The lowest energy per electron in the attractive Hubbard model on the rectangular lattice

Spin-½ electrons move on an infinite two-dimensional lattice. The bond vectors, in the lattice basis, are of two types:
  α (chains): (1,0), with t = 1
  β (between chains): (0,1), with t = 0.7
Each site has four bonds.

  H = −Σ_bonds t T_ij + Σ_sites U d_i,

with T_ij = Σ_σ (c†_iσ c_jσ + h.c.), n_i = n_i↑ + n_i↓ and d_i = n_i↑ n_i↓. Here U = −2. What is the least x = x_c for which H + xN ≥ 0 at every electron number N? Then −x_c is the infimum of the energy per electron.

Bounds are rounded outwards (lower ones down, upper ones up), and Lanczos's values of Δ up. Percentages come from the printed bounds.

A lower bound on x_c. A pair of energy Δ shows that x_c ≥ −Δ/2. The one-electron band is ε = −2 cos k₁ − 1.4 cos k₂. Apply c†_i↑ c†_i↓, summed over the cells R with phase exp(ik·R) at k = (0, 0), to the empty lattice. Lanczos's recursion from this state has the diagonal elements −2, 0, 0, 0, 0 and squared couplings 11.92, 51601/3725, ≈11.650, ≈11.666. Numbers marked ≈ are rounded from exact fractions, which the later steps use. Two vectors give Δ = −1 − √(1 + 11.92) ≤ −4.5944, and further ones −5.6791, −6.1416 and −6.3700.
A larger basis has every configuration, up to translation, that H reaches in a few steps from a pair within one site. With 145 of them, the lowest Δ is about −6.687 at k = (0, 0), −5.910 at (0, π/2), −4.472 at (0, π), −3.523 at (2π/3, 2π/3), −3.441 at (π, 0), −2.814 at (π, π/2) and −2.000 at (π, π). At k = (0, 0) the proved bounds are:
steps | configurations | x_c is at least
1 | 5 | 2.2972
2 | 13 | 2.8506
3 | 25 | 3.0849
4 | 41 | 3.1997
6 | 85 | 3.3016
9 | 181 | 3.3552
12 | 313 | 3.3756
One electron at k = (0, 0) has energy at most −3.4000, so x_c ≥ 3.4, which is better.

An upper bound. Spread the terms of one cell of H + xN over equivalent places in a cluster operator h, or in several (I, II, …). The whole is then a positive sum of symmetric copies of these, so if the empty state is lowest in each, it is an exact ground state. The table has the least x for which this was proved, with each type of term's total shared equally and with the shares optimized. In equal sharing, each of several clusters counts once for every symmetric copy that it has per cell. Sites are named by position, so 10 is the site at (1,0).
row | sites | bonds | equal weights | optimized | excess over 3.4 | seconds
(a) | 00 10; 00 01 | 1α; 1β | 4.532 | 3.937 | 16% | <0.1
(b) | 00 01 10 | 1α 1β | 4.098 | 3.780 | 11% | <0.1
(c) | 00 01 10 11 | 2α 2β | 3.703 | 3.703 | 8.9% | <0.1
(d) | 01 10 11 21 | 2α 1β | 4.368 | 3.697 | 8.7% | <0.1
(e) | 00 01 10 11 20 | 3α 2β | 3.917 | 3.648 | 7.3% | 0.2
(f) | 01 10 11 12 21 | 2α 2β | 4.677 | 3.644 | 7.2% | 0.1
(g) | 00 01 10 11 20 21 | 4α 3β | 3.758 | 3.613 | 6.3% | 0.2
(h) | 01 02 10 11 12 21 | 3α 3β | 4.186 | 3.611 | 6.2% | 0.5
(i) | 00 01 10 11 20 21 30 | 5α 3β | 3.914 | 3.588 | 5.5% | 2
(j) | 00 01 02 10 11 12 21 | 4α 4β | 3.959 | 3.586 | 5.5% | 1
(k) | 00 01 10 11 20 21 30 31 | 6α 4β | 3.755 | 3.569 | 5.0% | 4
(l) | 01 10 11 12 20 21 22 31 | 5α 4β | 4.157 | 3.565 | 4.9% | 4

Row (a), with sites numbered from 1 as listed, has bonds α 12 in I and β 12 in II. At x = 3.94, take
  h on I = −T_12 − 1.176(d_1 + d_2)/2 + 2.317(n_1 + n_2)/2.
  h on II = −0.7 T_12 − 0.824(d_1 + d_2)/2 + 1.623(n_1 + n_2)/2.
With 1, 2, … electrons the lowest levels are all positive: about 0.16, 0.002, 1.89, 3.46 on I; 0.11, 0.002, 1.32, 2.42 on II. So x_c ≤ 3.94. The table's 3.937 has a separate certificate, not shown, with less rounded coefficients.

Row (b) has bonds α 13, β 12. At x = 3.78, take
  h = −T_13 − 0.7 T_12 − 1.379 d_1 − 0.122 d_2 − 0.499 d_3 + 2.08 n_1 + 0.633 n_2 + 1.067 n_3.
The levels are all positive: about 0.11, 0.0003, 0.71, 1.29, 3.71, 5.56. So x_c ≤ 3.78.

Row (e) has bonds α 13 24 35, β 12 34. At x = 3.65, take
  h = −0.504 T_13 − 0.136 T_24 − 0.36 T_35 − 0.137 T_12 − 0.563 T_34 − 0.369 d_1 − 0.068 d_2 − 1.021 d_3 − 0.4 d_4 − 0.142 d_5 + 0.683 n_1 + 0.248 n_2 + 1.622 n_3 + 0.748 n_4 + 0.349 n_5.
The levels are all positive: about 0.04, 0.001, 0.22, 0.40, 0.84, 1.21, 1.81, 2.19, 3.98, 5.30. So x_c ≤ 3.65. The table's 3.648 has a separate certificate.

Row (g) has bonds α 13 24 35 46, β 12 34 56. At x = 3.62, take
  h = −(T_13 + T_24 + T_35 + T_46)/4 − 0.15(T_12 + T_56)/2 − 0.55 T_34 − 0.605(d_1 + d_2 + d_5 + d_6)/4 − 1.395(d_3 + d_4)/2 + 1.301(n_1 + n_2 + n_5 + n_6)/4 + 2.319(n_3 + n_4)/2.
The levels are all positive: about 0.03, 0.003, 0.22, 0.39, 0.65, 0.85, 1.17, 1.43, 2.11, 2.61, 4.09, 5.24. So x_c ≤ 3.62. The table's 3.613 has a separate certificate.

Row (l) is best, and equal weights reach only 3.703. Result: 3.4 ≤ x_c ≤ 3.565. So no larger complex can lie more than 0.165 per electron below the best of the trial states. The upper bound comes from row (l), by a separate certificate that is not shown.